Sum-rule bounds on the π polarizability of divinyl ketone

Divinyl ketone, C₅H₆O, is the planar all-trans zigzag CH₂–CH–C(O)–CH–CH₂, numbered 1 to 5 in that order, with O6 on C3. Its chain bonds lie in the yz plane at ±30° to +y, with the even atoms towards +z, and all its angles are 120°. Its bonds, and their symmetric copies, are C1–C2 = 1.34, C2–C3 = 1.50, C3–O6 = 1.22 and C–H = 1.09 Å. Ĥ is the Coulomb Hamiltonian of 6 π electrons (38 more are frozen) in 6 orbitals: π₁² π₂² π₃² of Hartree–Fock (RHF) in cc-pVDZ, and the 3 virtual π combinations closest to the STO-3G space. Its rounded integrals define a finite-basis problem, not the continuum one. Energies are in Eh, with totals counted from E(RHF) = −267.671 Eh. The Fock levels are π₁ −0.544 (45% on O6), π₂ −0.385 (26% each on C2 and C4), π₃ −0.379 (24% on O6), π₄ 0.161 (28% on C3), π₅ 0.276 (26% each on C1 and C5) and π₆ 0.402 (35% on C3). Percentages are uncertified weights of orbitals on atoms and, below, of vectors in excitations i → a of the RHF determinant (only the largest are listed).

ψ is the lowest of 95 ¹A₁ states (in C₂v). An excited state n, at ω above it, has strength s = |⟨n|Y|ψ⟩|², where Y sums the electrons' coordinates. Bound α_yy = 2Σs/ω, and likewise α_zz, in atomic units, from the sums m_k = Σsωᵏ, which are expectation values in ψ, and a sharp floor under ω. Bounds are rounded outwards. Widths are taken from the printed bounds; other table entries, intermediate steps and diagnostics use unrounded values.

Y takes ψ into 80 excited ¹B₂ states, as 63% π₂ → π₄ and 28% π₃ → π₅. The lowest (54% π₂ → π₄) has ω ≥ Δ = 0.354. Both ψ and Δ come from an untimed diagonalization, and are then verified. The sums are m₀ = 4.14666, m₁ = 1.72098, m₂ = 0.733745 and m₃ = 0.325079. Putting every ω at Δ gives Unsöld's α_yy ≤ 2m₀/Δ = 8.2933/0.354 ≈ 23.5. The mean is a₁ = m₁/m₀ = 0.41503, so by convexity α_yy ≥ 8.2933/0.41503 ≈ 19.98. With the variance b₁² = m₂/m₀ − a₁² ≈ 0.00470, the worst case is a 2×2 matrix with elements a₁, b₁ and a* that has one level at Δ. That needs a* = 0.354 + 0.00470/(0.41503 − 0.354) ≈ 0.4310, so α_yy ≤ 8.2933/(0.41503 − 0.00470/0.4310) ≈ 20.53. From m₃ the true element is a₂ ≈ 0.6397, and 8.2933/(0.41503 − 0.00470/0.6397) ≈ 20.342 is a lower bound again. In general the sums through m_2k fix k Lanczos steps, and α_yy = 2m₀/(a₁ − b₁²/(a₂ − b₂²/…)). As the derivatives of 1/ω alternate in sign, this is too low when cut off after a_k (Gauss), and too high when closed by the a* that puts a pole at Δ (Radau):
k | a_k | b_k | a* | α_yy ≥ | ≤ | width/middle
1 | 0.4150 | 0.06855 | 0.4310 | 19.98 | 20.53 | 2.7%
2 | 0.6397 | 0.2274 | 0.6018 | 20.342 | 20.400 | 0.28%
3 | 1.022 | 0.4120 | 0.7583 | 20.3741 | 20.3841 | 0.049%
4 | 1.080 | 0.4380 | 0.9502 | 20.3804 | 20.3824 | 0.0098%

The 4 steps take 0.4 ms. At k = 2, Gauss puts the rounded strengths 3.843 at 0.396 and 0.304 at 0.659, and Radau 1.686 at 0.354, 2.406 at 0.448 and 0.055 at 0.855. The uncertified spectrum's main lines are 1.09 at 0.354 (54% π₂ → π₄), 2.63 at 0.413 (33% π₂ → π₄) and 0.231 at 0.535 (46% π₃ → π₅). Radau's pole at Δ gives 47% of its bound, and the real level 30% of α_yy. The upper side has 31% of the unrounded slack. The oscillator strengths sum to 2m₁ = 3.44, against 6 active electrons.

Z takes ψ into 94 excited ¹A₁ states, as 35% π₃ → π₆, 33% π₁ → π₄ and 17% π₂ → π₅. The lowest (57% π₃ → π₄) has ω ≥ Δ = 0.355. Here m₀ = 2.562, so α_zz ≤ 5.124/0.355 ≈ 14.5, and then:
k | a_k | b_k | a* | α_zz ≥ | ≤ | width/middle
1 | 0.5296 | 0.09117 | 0.4026 | 9.67 | 10.07 | 4.1%
2 | 0.7208 | 0.3358 | 0.7093 | 9.890 | 9.954 | 0.65%
3 | 0.9393 | 0.3573 | 0.9102 | 9.9345 | 9.9443 | 0.099%

By each table's last row, the difference α_yy − α_zz lies in [10.4361, 10.4479], and its sign is settled at k = 1. At a frequency ν < 0.354, 2/ω becomes 1/(ω − ν) + 1/(ω + ν). At k = 4, the ν² coefficient of α_yy lies in [128.30, 128.55], and α_yy(ν) in:
ν | k = 1 | k = 2 | k = 4
0.11 | [21.49, 22.32] | [21.99, 22.12] | [22.0666, 22.0728]
0.21 | [26.8, 29.3] | [28.05, 28.62] | [28.357, 28.418]
0.32 | [49.2, 84.4] | [57.3, 74.2] | [62.6, 68.4]

Changing C2–C3 from 1.50 Å, with new orbitals:
C2–C3 | Δ | m₀ | a₁ | b₁ | α_yy at k = 1 | at k = 4
1.30 Å | 0.311 | 4.841 | 0.3771 | 0.0726 | [25.67, 26.63] | [26.2859, 26.2918]
1.70 Å | 0.392 | 3.660 | 0.4458 | 0.0578 | [16.42, 16.70] | [16.6428, 16.6435]
1.80 Å | 0.409 | 3.484 | 0.4575 | 0.0511 | [15.23, 15.43] | [15.3893, 15.3897]

So α_yy falls at each step from 1.30 Å to 1.80 Å.